A parabolic quantum dot with Dresselhaus coupling in a magnetic field

An electron in the continuum plane has H = ½π² + 18r² + 1.25(σ_xπ_x − σ_yπ_y) − 0.25σ_z, with π = p + 1.75(−y, x) for a field B = 3.5, Pauli matrices σ and ħ = m = e = 1. Enclose E, the second level with J = L_z − σ_z/2 = −5/2.

Bounds, including intermediate ones, are rounded outwards (lower ones down, upper ones up). Relative gaps and percentages come from the printed numbers.

The Fock–Darwin frequencies are Ω = √(36 + 3.0625) = 6.25 and Ω ± B/2 = 8 and 4.5. With n₊ and n₋ circular quanta, L_z = n₊ − n₋ and the energy is 6.25 + 8n₊ + 4.5n₋ − 0.25σ_z. The coupling raises n₊ while turning ↓ to ↑, with the squared element (1.25·8)²(n₊ + 1)/6.25 = 16(n₊ + 1), and raises n₋ while turning ↑ to ↓, with 5.0625(n₋ + 1). The sector is a chain with energies aᵢ and bonds bᵢ from i to i + 1:
i | n₊, n₋, spin | aᵢ | bᵢ²
0 | 0, 2, ↑ | 15 | 15.1875
1 | 0, 3, ↓ | 20 | 16
2 | 1, 3, ↑ | 27.5 | 20.25
3 | 1, 4, ↓ | 32.5 | 32
4 | 2, 4, ↑ | 40 | 25.3125
5 | 2, 5, ↓ | 45 | 48
6 | 3, 5, ↑ | 52.5 | 30.375
7 | 3, 6, ↓ | 57.5 | 64
8 | 4, 6, ↑ | 65 | 35.4375
9 | 4, 7, ↓ | 70 | 80

Cutting the chain gives upper bounds. For lower bounds, Cauchy–Schwarz trades each bond b of the tail for shifts −w and −b²/w of its two sites. If the tail then stays above ε, there are at most as many levels below ε as negative pivots dᵢ = aᵢ − ε − bᵢ²/dᵢ₊₁.

Keep 4 sites, with w alternating between 1.8 and 1.1 from b₃ on. Site 4 becomes 40 − 1.1 − 32/1.8 ≥ 21.122, and site 5 becomes 45 − 1.8 − 25.3125/1.1 ≥ 20.188. Every two sites these rise by 3.6 and 7.9. At ε = 20.083:
  d₃ = 12.417 − 1.8 ≈ 10.617
  d₂ = 7.417 − 20.25/10.617 ≈ 5.50968
  d₁ = −0.083 − 16/5.50968 ≈ −2.98698
  d₀ = −5.083 + 15.1875/2.98698 ≈ 0.0016
With one negative pivot, E ≥ 20.083. The plain cut at ε = 20.149 has
  d₃ = 12.351
  d₂ = 7.351 − 20.25/12.351 ≈ 5.7115
  d₁ = −0.149 − 16/5.7115 ≈ −2.9504
  d₀ = −5.149 + 15.1875/2.9504 ≈ −0.0014
With two negative pivots, E ≤ 20.149.

Keep 8 sites, with w alternating between 1.5 and 0.74 from b₇ on. Site 8 becomes 65 − 0.74 − 64/1.5 ≥ 21.59333333, and site 9 becomes 70 − 1.5 − 35.4375/0.74 ≥ 20.61148648. Every two sites these rise by 1.8 and 5.7. At ε = 20.08768596:
  d₇ = 37.41231404 − 1.5 ≈ 35.9123
  d₆ = 32.41231404 − 30.375/35.9123 ≈ 31.566504
  d₅ = 24.91231404 − 48/31.566504 ≈ 23.3917149
  d₄ = 19.91231404 − 25.3125/23.3917149 ≈ 18.83020013
  d₃ = 12.41231404 − 32/18.83020013 ≈ 10.71291628
  d₂ = 7.41231404 − 20.25/10.71291628 ≈ 5.52207244
  d₁ = −0.08768596 − 16/5.52207244 ≈ −2.985148855
  d₀ = −5.08768596 + 15.1875/2.985148855 ≈ 0.000000027
With one negative pivot, E ≥ 20.08768596. The plain cut at ε = 20.08768626 has
  d₇ = 37.41231374
  d₆ = 32.41231374 − 30.375/37.4123 ≈ 31.600415
  d₅ = 24.91231374 − 48/31.600415 ≈ 23.393346
  d₄ = 19.91231374 − 25.3125/23.393346 ≈ 18.8302753
  d₃ = 12.41231374 − 32/18.8302753 ≈ 10.7129227598
  d₂ = 7.41231374 − 20.25/10.7129227598 ≈ 5.5220732842
  d₁ = −0.08768626 − 16/5.5220732842 ≈ −2.9851487123
  d₀ = −5.08768626 + 15.1875/2.9851487123 ≈ −0.000000029
With two negative pivots, E ≤ 20.08768626.

In exact arithmetic, with gaps relative to the oscillator energy 6.25:
sites | first w | lower | upper | relative gap | seconds
2 | 3 | 19.9 | 22.2 | 0.37 | 0.04
3 | 2 | 20.06 | 20.49 | 0.069 | 0.04
4 | 1.8 | 20.083 | 20.149 | 0.011 | 0.04
5 | 1.1 | 20.0876 | 20.0916 | 6.4e-4 | 0.04
6 | 1.6 | 20.08767 | 20.08794 | 4.3e-5 | 0.03
8 | 1.5 | 20.08768596 | 20.08768626 | 4.8e-8 | 0.04

The eigenstate's weights on sites 0 to 7 are about 0.2652, 0.4519, 0.2371, 0.0418, 0.0038, 1.7e-4, 8.4e-6 and 2.0e-7 (uncertified). They give ⟨σ_z⟩ ≈ 0.012. Second-order perturbation theory from site 1 gives 20 + 15.1875/5 − 16/7.5 ≈ 20.904, which is above the best upper bound by 13% of 6.25.

The lowest level at six values of J:
J | without the coupling | lower | upper
3/2 | 14.5 | 11.37741 | 11.37742
1/2 | 6.5 | 4.70263 | 4.70264
−1/2 | 6 | 4.94902 | 4.94903
−3/2 | 10.5 | 8.69674 | 8.69675
−5/2 | 15 | 12.57672 | 12.57673
−7/2 | 19.5 | 16.53640 | 16.53641
Of these, J = 1/2 is the lowest. Any other J has n₊ ≥ 2 or n₋ ≥ 4, so its quanta carry at least 16. Completing squares with a share 0.35 of that energy absorbs the coupling, and leaves at least 6.25 + 0.65·16 + min(0.25 − 2/0.35, −0.25 − 1.125/0.35) ≥ 11.185, so J = 1/2 is the ground state.